Completing the square for BeH₄⁷⁺ as a piece of the triangular lattice

Nuclei 1–5, of charges 1, 1, 4, 1, 1, are fixed in the xy plane at (0,0), (0,2), (1,1), (2,0) and (2,2), with x in units of 0.5 and y in units of 0.5√3. An electron in ℝ³, at distances r₁, …, r₅ from them, has H = −½Δ − 1/r₁ − 1/r₂ − 4/r₃ − 1/r₄ − 1/r₅ in atomic units. We bound its ground energy E from below by an inequality that holds point by point.

Bounds are rounded outwards (lower ones down, upper ones up). Gaps, and the percentages of them closed, come from the printed numbers.

For any real vector field F, ‖∇ψ + Fψ‖² ≥ 0 shows that E is at least the infimum of W = V + ½div F − ½|F|², V being H's potential. With unit vectors uᵢ pointing away from the nuclei, div uᵢ = 2/rᵢ. So F = u₁ + u₂ + 4u₃ + u₄ + u₅ cancels V exactly, but reaches |F| = 8 far away and proves only E ≥ −32.

The point group D₂h makes the sites within {1,2,4,5} equivalent. The distances are
site | to 1 | to 2 | to 3 | to 4 | to 5
1 | 0 | 1.73 | 1 | 1 | 2
3 | 1 | 1 | 0 | 1 | 1

Keep those cusps but let F = Σ fᵢuᵢ weaken with tᵢ = rᵢ/(rᵢ + 1). Then V + ½div F = Σ [(fᵢ − Zᵢ)/rᵢ + ½uᵢ·∇fᵢ], Zᵢ being the charges. Tuning the coefficients, and then searching among round ones nearby, gives
f₁ = 1 − 3.1t₁ − 5.5t₁² − 0.3t₁t₂ + 2.6t₁t₃ − 0.4t₁t₄ − 0.3t₁t₅,
f₃ = 4 − 1.9t₃ + 4.5t₃² + 5.3t₃(t₁+t₂+t₄+t₅),
and the others by symmetry. Far away every t is 1, so Σ fᵢ = 4×(−6) + 27.8 = 3.8 and W = −7.22. At some nearer points, in floating point, with W from the two rounded columns before it:
point | all tᵢ | all fᵢ | V + ½div F | ½F² | W
midway 1–3 | 0.33 0.57 0.33 0.46 0.60 | −0.53 −2.33 7.34 −1.45 −2.60 | −5.342 | 6.182 | −11.524
midway 1–4 | 0.33 0.64 0.46 0.33 0.64 | −0.42 −2.79 8.89 −0.42 −2.79 | −5.509 | 6.250 | −11.759
midway 1–2 | 0.46 0.46 0.33 0.57 0.57 | −1.47 −1.47 7.52 −2.34 −2.34 | −4.201 | 7.936 | −12.137
1 beyond 1, seen from the centroid | 0.50 0.73 0.67 0.63 0.75 | −1.41 −3.35 13.95 −2.48 −3.59 | −2.777 | 6.622 | −9.399
At a nucleus W stays finite, but can depend on the direction of approach: −9.94 ± 1.94 at 1 and −12.14 at 3. The lowest value that a search finds is −12.205, at the distances 0.13, 1.8, 1.1, 1.1, 2.1 from the nuclei. Points prove nothing between them, so interval arithmetic covers space, up to symmetry, with about 300000 boxes, and proves W ≥ −12.21 in all of them and beyond. Hence E ≥ −12.21.

W is concave in the coefficients, so tuning them is a convex problem. The proved floors below come from unrounded coefficients, tuned with a penalty on their size and a margin far away to spare boxes; the last column is the optimum without those, on sample points and uncertified. If ten million boxes give no proof, the penalty is raised, and the table counts only the last try. Gaps are measured from the top of −12.017 ≤ E ≤ −11.984, which 18 Sturmian shells give in 6.3 s.
terms in fᵢ | coefficients | E ≥ | gap/(−E) | boxes | time | optimum
tᵢ | 2 | −14.2 | 18% | 4000 | 0.7 s | −14.1
up to tᵢ² | 4 | −13.4 | 12% | 4000 | 0.5 s | −13.2
up to tᵢ⁴ | 8 | −12.36 | 3.1% | 60000 | 0.4 s | −12.17
up to tᵢ², tᵢtⱼ | 9 | −12.12 | 1.1% | 2000000 | 5.9 s | −12.11
up to tᵢ³, tᵢtⱼ | 11 | −12.1 | 0.97% | 8000000 | 23 s | −12.09
up to tᵢ⁴, tᵢtⱼ, tᵢ²tⱼ, tᵢtⱼ² | 23 | −12.015 | 0.26% | 8000000 | 25 s | −12.010

From the optimum −13.2, two more powers of tᵢ close 85% of the gap, and the products tᵢtⱼ instead close 90%. In the second row, 54% of the optimum's Lagrange multipliers sit within 0.05 of {1,2,4,5}, where W swings over −10.15 ± 3.10 with the direction. With the products that swing is ± 0.83. Leaving out one product and its symmetric partners lowers the optimum −12.11 to −12.26 for t₁t₃ (1 apart), −12.16 for t₁t₂ (1.73 apart) and −12.16 for t₁t₄ (1 apart), but widens the fourth row's optimal gap by under a fifth for t₁t₅ (2 apart).